A particle in an undecomino

· · A · ·
B C D · ·
E F G H I
J K · · ·

A to K are unit squares. Bound the lowest eigenvalue λ of the continuum −∇² in the lettered region, with ψ = 0 on its walls. How is the kinetic energy shared between the directions?

Bounds, including the ranges in percent, are rounded outwards (lower ones down, upper ones up). Gaps and those ranges come from the printed bounds.

Enlarging the region lowers λ, so the enclosing 5×4 box gives λ ≥ π²(1/25 + 1/16) ≥ 1.011. Rounding it into a disc of the same area 11 also lowers it (Faber–Krahn), so λ ≥ 2.4048²π/11 ≥ 1.651. Along a wall-to-wall chord of length ℓ, the kinetic energy is at least π²/ℓ² per unit probability. Summed over the axis-parallel chords through a point, 1/ℓ² is 1/25 + 1/9 = 34/225 in E, F and G; 1/9 + 1/9 = 2/9 in B, C and D; 1/9 + 1/4 = 13/36 in J and K; 1/25 + 1 = 26/25 in H and I; 1/9 + 1 = 10/9 in A. So λ ≥ 34π²/225 ≥ 1.491.

The inscribed 3×2 rectangle BCDEFG gives λ ≤ 13π²/36 ≤ 3.565. A better trial state mixes the normalized ground states of three rectangles, each extended by zero: u₁ on BCDEFG (3×2, level 3.565), u₂ on BCEFJK (2×3, level 3.565) and u₃ on EFGHI (5×1, level 10.27). Where they overlap, (∫uᵢuⱼ, ∫∇uᵢ·∇uⱼ) is (0.656, 1.44) for u₁u₂; (0.439, 1.26) for u₁u₃; (0.326, 0.487) for u₂u₃. These are rounded to the safe side, and ψ = 10u₁ + 10u₂ + u₃ has ∫ψ² ≥ 347.5 and ∫|∇ψ|² ≤ 1046.21, so λ ≤ 3.011.

Hersch's method gives each shared edge its own number p, and adds p∫ψ² over that edge to the energy on one side and −p∫ψ² on the other, which changes nothing in total. Each square then separates into intervals with these Robin coefficients at their ends (∞ at walls), and λ is at least the lowest square's level. The table gives each interval's two coefficients and its ground state, with rounded constants and coordinates measured within the square, and adds up the exact levels, each rounded down.

square | x ends: ground state | y ends: ground state | level ≥
A | (∞, ∞): sin(πx) | (−2.73, ∞): sinh(2.71(1−y)) | 9.869 − 7.321 = 2.548
B | (∞, −0.56): sin(1.10x) | (−0.52, ∞): sin(1.14(1−y)) | 1.209 + 1.309 = 2.518
C | (0.56, 0.27): cos(0.872x − 0.57) | (−0.33, ∞): sin(1.33(1−y)) | 0.759 + 1.761 = 2.520
D | (−0.27, ∞): sin(1.38(1−x)) | (−0.43, 2.73): sin(0.791(1−y) + 0.28) | 1.896 + 0.625 = 2.521
E | (∞, −0.46): sin(1.21x) | (0.66, 0.52): cos(1.03y − 0.57) | 1.455 + 1.069 = 2.524
F | (0.46, 1.03): cos(1.13x − 0.39) | (1.22, 0.33): cos(1.12y − 0.83) | 1.271 + 1.247 = 2.518
G | (−1.03, 2.71): sinh(0.851(1−x) + 0.32) | (∞, 0.43): sin(1.80y) | −0.725 + 3.256 = 2.531
H | (−2.71, 2.73): sinh(2.71(1−x) + 2.8) | (∞, ∞): sin(πy) | −7.344 + 9.869 = 2.525
I | (−2.73, ∞): sinh(2.71(1−x)) | (∞, ∞): sin(πy) | −7.321 + 9.869 = 2.548
J | (∞, −0.41): sin(1.26x) | (∞, −0.66): sin(0.976y) | 1.575 + 0.953 = 2.528
K | (0.41, ∞): sin(1.80(1−x)) | (∞, −1.22): sinh(0.831y) | 3.223 − 0.690 = 2.533

Hence λ ≥ 2.518, set by B and F. Subdividing tightens this. Each row below uses the optimal p on its grid for the lower bound, and Rayleigh–Ritz with piecewise biquadratic functions for the upper one. Graded parts grow as 1:3:5:… from both ends.

parts per side | numbers p | functions | lower | upper | gap/upper | time
1 | 13 | 27 | 2.522 | 2.701 | 6.6% | 8 ms
2 equal | 70 | 141 | 2.584 | 2.677 | 3.5% | 20 ms
4 equal | 316 | 633 | 2.625 | 2.670 | 1.7% | 40 ms
8 equal | 1336 | 2673 | 2.646 | 2.667 | 0.79% | 0.1 s
8 graded | 1336 | 2673 | 2.6546 | 2.6646 | 0.38% | 0.1 s
16 graded | 5488 | 10977 | 2.6613 | 2.6642 | 0.11% | 0.8 s

The certificate's 2.518 closes 86% of the gap between Faber–Krahn's 1.651 and the upper bound 2.6642.

Let T be the ground state's kinetic energy along the x axis. Multiplying that term by t is the same as dividing lengths along the axis by √t, and the new level is at most 2.6642 + (t − 1)T.

t | lower | upper | hence
0.25 | 1.5741 | 1.5761 | T ≤ 1.46
0.64 | 2.1745 | 2.1782 | T ≤ 1.37
0.81 | 2.4096 | 2.4139 | T ≤ 1.34
1.21 | 2.9228 | 2.9282 | T ≥ 1.23
1.44 | 3.1987 | 3.2047 | T ≥ 1.21
4 | 5.774 | 5.787 | T ≥ 1.03

With 2.6613 ≤ λ ≤ 2.6642, T is 46% to 51% of λ along x (the best trial state has 48.3%).